The π–π dispersion coefficient between heptafulvene and maleimide

Heptafulvene, C₈H₈, is the planar ring C(CH₂)–CH–CH–CH–CH–CH–CH, numbered 1 to 7 in that order, with C8 on C1. The ring atoms lie on a circle in the yz plane, with z pointing from its centre to C1 and numbers increasing from +z towards +y, and outside bonds are radial (120° angles within substituents). Its bonds, and their symmetric copies, are C1–C2 = 1.47, C2–C3 = 1.36, C3–C4 = 1.45, C4–C5 = 1.36, C1–C8 = 1.37 and C–H = 1.09 Å. It is described by 8 π electrons (48 more are frozen) in 8 orbitals: π₁² π₂² π₃² π₄² of Hartree–Fock (RHF) in cc-pVDZ, and the 4 virtual π combinations closest to the STO-3G space.

Maleimide, C₄H₃NO₂, is the planar ring NH–C(O)–CH–CH–C(O), numbered 1 to 5 in that order, with O6 on C2 and O7 on C5. The ring atoms lie on a circle in the yz plane, with z pointing from its centre to N1 and numbers increasing from +z towards +y, and outside bonds are radial. Its bonds, and their symmetric copies, are N1–C2 = 1.40, C2–C3 = 1.50, C3–C4 = 1.35, C2–O6 = 1.21, N–H = 1.01 and C–H = 1.09 Å. It is described by 8 π electrons (42 more are frozen) in 7 orbitals: π₁² π₂² π₃² π₄² of Hartree–Fock (RHF) in cc-pVDZ, and the 3 virtual π combinations closest to the STO-3G space.

Each is in the lowest totally symmetric singlet state of its Coulomb Hamiltonian, whose rounded integrals define a finite-basis problem. Let s and ω be the squared transition dipoles along an axis i and the excitation energies of heptafulvene, s′ and ω′ those of maleimide along j, and X_ij = Σss′/(ω + ω′). Bound the dispersion energy −C₆/R⁶ in atomic units from moments of the two spectra. Bounds are rounded outwards. Widths are taken from the printed bounds; other table entries, intermediate steps and diagnostics use unrounded values.

As exceptions, the intervals for C₆, the geometric mean and Tang's rule come from other printed intervals. So does any percentage after “at least”, which is rounded down.

In each energy, 1/(ω + ω′) has derivatives of alternating sign. So Gauss's rule from k Lanczos steps (a₁ is the mean ω, b₁ its spread) bounds X from below, and Radau's, with one more line at the gap Δ, from above. The ground states and gaps come from untimed diagonalizations, and are then verified. Each row gives a spectrum's main excitation, its moments, and both rules as strengths at energies (π orbitals give no dipole along x):
spectrum | largest part | Δ | Σs | a₁ | b₁ | Radau, k = 1 | a₂ | Gauss, k = 2
heptafulvene, z | 59% π₄ → π₆ | 0.273 | 8.145 | 0.3896 | 0.0702 | 2.165 at 0.2730, 5.980 at 0.4318 | 0.6865 | 7.755 at 0.3738, 0.391 at 0.7022
heptafulvene, y | 41% π₂ → π₅ | 0.218 | 3.842 | 0.4455 | 0.0856 | 0.477 at 0.2180, 3.365 at 0.4778 | 0.6139 | 3.267 at 0.4096, 0.575 at 0.6498
maleimide, y | 36% π₄ → π₅ | 0.297 | 7.021 | 0.4111 | 0.0971 | 2.946 at 0.2970, 4.074 at 0.4937 | 0.6916 | 6.397 at 0.3808, 0.624 at 0.7219
maleimide, z | 52% π₄ → π₆ | 0.372 | 1.648 | 0.5209 | 0.0850 | 0.405 at 0.3720, 1.243 at 0.5695 | 0.8918 | 1.573 at 0.5023, 0.075 at 0.9104

The gaps alone give X_zy ≤ 8.145×7.021/(0.273 + 0.297) ≈ 101, and the means give X_zy ≥ 8.145×7.021/(0.3896 + 0.4111) ≈ 71.4. The two-line Radau spectra give X_zy ≤ 2.165×2.946/0.5700 + 2.165×4.074/0.7667 + 5.980×2.946/0.7288 + 5.980×4.074/0.9255 ≈ 73.2, and the Gauss ones X_zy ≥ 7.755×6.397/0.7546 + 7.755×0.624/1.0957 + 0.391×6.397/1.0830 + 0.391×0.624/1.4241 ≈ 72.6. Averaged over orientations, C₆ = ⅔(X_zy + X_zz + X_yy + X_yz).
k | Lanczos ms | X_zy | X_zz | X_yy | X_yz | C₆ | width/middle
1 | 2 | [71.4, 73.2] | [14.74, 15.00] | [31.48, 32.37] | [6.55, 6.68] | [82.7, 84.9] | 2.6%
2 | 4 | [72.62, 72.75] | [14.905, 14.919] | [32.070, 32.139] | [6.6344, 6.6426] | [84.15, 84.31] | 0.19%
3 | 6 | [72.7044, 72.7133] | [14.9142, 14.9155] | [32.1154, 32.1218] | [6.63988, 6.64064] | [84.249, 84.261] | 0.014%

From k = 2, taking only heptafulvene to k = 3 closes 34% of the unrounded width, and taking only maleimide there closes 58%.

At a fixed orientation, the pair of axes along the separation (listed first) counts four times and each transverse pair once. For example:
axes of heptafulvene | parallel axes of maleimide | C₆ | k = 3
x, y, z | x, y, z | X_yy + X_zz | [47.0296, 47.0373]
x, y, z | x, z, y | X_yz + X_zy | [79.3442, 79.3540]
x, y, z | z, x, y | X_zy | [72.7044, 72.7133]
x, y, z | y, x, z | X_zz | [14.9142, 14.9155]
z, x, y | x, y, z | X_yz | [6.63988, 6.64064]
z, x, y | x, z, y | X_yy | [32.1154, 32.1218]
z, x, y | z, x, y | X_yy + 4X_zz | [91.772, 91.784]

With up to 14 steps, the like pairs' coefficients are C in [119.45, 119.46] (heptafulvene) and C′ in [59.457, 59.458] (maleimide). Their geometric mean, [84.274, 84.279], is an upper bound by Cauchy–Schwarz, and is at least 0.015% too high. With the mean polarizabilities α in [20.198, 20.199] and α′ in [14.001, 14.002], Tang's rule 2CC′/(Cα′/α + C′α/α′) gives [84.261, 84.266], which overlaps the enclosure.